Envelope bounds from Coulomb and oscillator tangents

(a) A particle in two dimensions has H = −∇² + V with V = r²/2 + ln(r + 4)/2 (ħ²/2m = 1). E(n, ℓ) is the level with n radial nodes and angular momentum ℓ. Enclose E(0, 0), E(0, 2) and E(0, 4).
(b) As in (a), with V = r²/2 + ln(r + 4).
(c) As in (a), with V = r²/2 + 4 ln(r + 4).

Bounds are rounded outwards (lower ones down, upper ones up). Percentage gaps come from the rounded numbers as printed.

(a) Here V′ = r + 1/(2(r + 4)), and
  (r²V′)′ = r(r + 8)/(2(r + 4)²) + 3r² ≥ 0
  (V′/r)′ = −(r + 2)/(r²(r + 4)²) ≤ 0
So V is convex in −1/r and concave in r². It lies above each tangent A − Z/r, with levels A − Z²/(2n + 2ℓ + 1)², and below each tangent B + ω²r², with levels B + ω(4n + 2ℓ + 2).

E(0, 0). The best Coulomb contact solves r³V′ = 1/2, near r = 0.816. At r = 3/4, Z = r²V′ = 585/1216 and A = V + rV′ = 561/608 + ln(19/4)/2, so E ≥ 561/608 + ln(19/4)/2 − (585/1216)² > 1.47. For the oscillator r³V′ = 2 near 1.17. At r = 5/4, ω² = V′/(2r) = 113/210 and B = V − rV′/2 = ln(21/4)/2 − 5/84, so E ≤ ln(21/4)/2 − 5/84 + 2√(113/210) < 2.24.

E(0, 2). The best Coulomb contact solves r³V′ = 25/2, near r = 1.86. At r = 9/5, Z = r²V′ = 44307/7250 and A = V + rV′ = 3636/725 + ln(29/5)/2, so E ≥ 3636/725 + ln(29/5)/2 − (44307/36250)² > 4.40. For the oscillator r³V′ = 18 near 2.04. At r = 2, ω² = V′/(2r) = 25/48 and B = V − rV′/2 = (1/2) ln 6 − 1/12, so E ≤ (1/2) ln 6 − 1/12 + 6√(25/48) < 5.15.

E(0, 4). The best Coulomb contact solves r³V′ = 81/2, near r = 2.50. At r = 5/2, Z = r²V′ = 1675/104 and A = V + rV′ = 995/104 + ln(13/2)/2, so E ≥ 995/104 + ln(13/2)/2 − (1675/936)² > 7.30. For the oscillator r³V′ = 50 near 2.64. At r = 8/3, ω² = V′/(2r) = 329/640 and B = V − rV′/2 = ln(20/3)/2 − 1/10, so E ≤ ln(20/3)/2 − 1/10 + 10√(329/640) < 8.02.

The bounds, and their gap as a share of the state's kinetic energy, are
level | lower | upper | numerical (uncertified) | kinetic energy (uncertified) | gap
E(0, 0) | 1.47 | 2.24 | 2.220 | 0.732 | 105%
E(0, 2) | 4.40 | 5.15 | 5.133 | 2.16 | 35%
E(0, 4) | 7.30 | 8.02 | 8.011 | 3.58 | 20%

(b) Here V′ = r + 1/(r + 4), and
  (r²V′)′ = r(r + 8)/(r + 4)² + 3r² ≥ 0
  (V′/r)′ = −2(r + 2)/(r²(r + 4)²) ≤ 0
So V is convex in −1/r and concave in r².

E(0, 0). The best Coulomb contact solves r³V′ = 1/2, near r = 0.793. At r = 3/4, Z = r²V′ = 657/1216 and A = V + rV′ = 609/608 + ln(19/4), so E ≥ 609/608 + ln(19/4) − (657/1216)² > 2.26. For the oscillator r³V′ = 2 near 1.14. At r = 5/4, ω² = V′/(2r) = 121/210 and B = V − rV′/2 = ln(21/4) − 5/42, so E ≤ ln(21/4) − 5/42 + 2√(121/210) < 3.06.

E(0, 2). The best Coulomb contact solves r³V′ = 25/2, near r = 1.84. At r = 9/5, Z = r²V′ = 23166/3625 and A = V + rV′ = 7497/1450 + ln(29/5), so E ≥ 7497/1450 + ln(29/5) − (23166/18125)² > 5.29. For the oscillator r³V′ = 18 near 2.02. At r = 2, ω² = V′/(2r) = 13/24 and B = V − rV′/2 = ln 6 − 1/6, so E ≤ ln 6 − 1/6 + 6√(13/24) < 6.05.

E(0, 4). The best Coulomb contact solves r³V′ = 81/2, near r = 2.49. At r = 5/2, Z = r²V′ = 1725/104 and A = V + rV′ = 1015/104 + ln(13/2), so E ≥ 1015/104 + ln(13/2) − (575/312)² > 8.23. For the oscillator r³V′ = 50 near 2.62. At r = 5/2, ω² = V′/(2r) = 69/130 and B = V − rV′/2 = ln(13/2) − 5/26, so E ≤ ln(13/2) − 5/26 + 10√(69/130) < 8.97.

The bounds, and their gap as a share of the state's kinetic energy, are
level | lower | upper | numerical (uncertified) | kinetic energy (uncertified) | gap
E(0, 0) | 2.26 | 3.06 | 3.025 | 0.757 | 106%
E(0, 2) | 5.29 | 6.05 | 6.023 | 2.20 | 35%
E(0, 4) | 8.23 | 8.97 | 8.951 | 3.63 | 20%

(c) Here V′ = r + 4/(r + 4), and
  (r²V′)′ = 4r(r + 8)/(r + 4)² + 3r² ≥ 0
  (V′/r)′ = −8(r + 2)/(r²(r + 4)²) ≤ 0
So V is convex in −1/r and concave in r².

E(0, 0). The best Coulomb contact solves r³V′ = 1/2, near r = 0.687. At r = 2/3, Z = r²V′ = 128/189 and A = V + rV′ = 26/21 + 4 ln(14/3), so E ≥ 26/21 + 4 ln(14/3) − (128/189)² > 6.94. For the oscillator r³V′ = 2 near 1.03. At r = 1, ω² = V′/(2r) = 9/10 and B = V − rV′/2 = 4 ln 5 − 2/5, so E ≤ 4 ln 5 − 2/5 + 2√(9/10) < 7.94.

E(0, 2). The best Coulomb contact solves r³V′ = 25/2, near r = 1.73. At r = 19/11, Z = r²V′ = 606841/83853 and A = V + rV′ = 86621/15246 + 4 ln(63/11), so E ≥ 86621/15246 + 4 ln(63/11) − (606841/419265)² > 10.56. For the oscillator r³V′ = 18 near 1.91. At r = 2, ω² = V′/(2r) = 2/3 and B = V − rV′/2 = 4 ln 6 − 2/3, so E ≤ 4 ln 6 − 2/3 + 6√(2/3) < 11.40.

E(0, 4). The best Coulomb contact solves r³V′ = 81/2, near r = 2.38. At r = 7/3, Z = r²V′ = 8281/513 and A = V + rV′ = 1099/114 + 4 ln(19/3), so E ≥ 1099/114 + 4 ln(19/3) − (8281/4617)² > 13.80. For the oscillator r³V′ = 50 near 2.52. At r = 5/2, ω² = V′/(2r) = 81/130 and B = V − rV′/2 = 4 ln(13/2) − 10/13, so E ≤ 4 ln(13/2) − 10/13 + 10√(81/130) < 14.62.

The bounds, and their gap as a share of the state's kinetic energy, are
level | lower | upper | numerical (uncertified) | kinetic energy (uncertified) | gap
E(0, 0) | 6.94 | 7.94 | 7.819 | 0.910 | 110%
E(0, 2) | 10.56 | 11.40 | 11.327 | 2.45 | 34%
E(0, 4) | 13.80 | 14.62 | 14.558 | 3.93 | 21%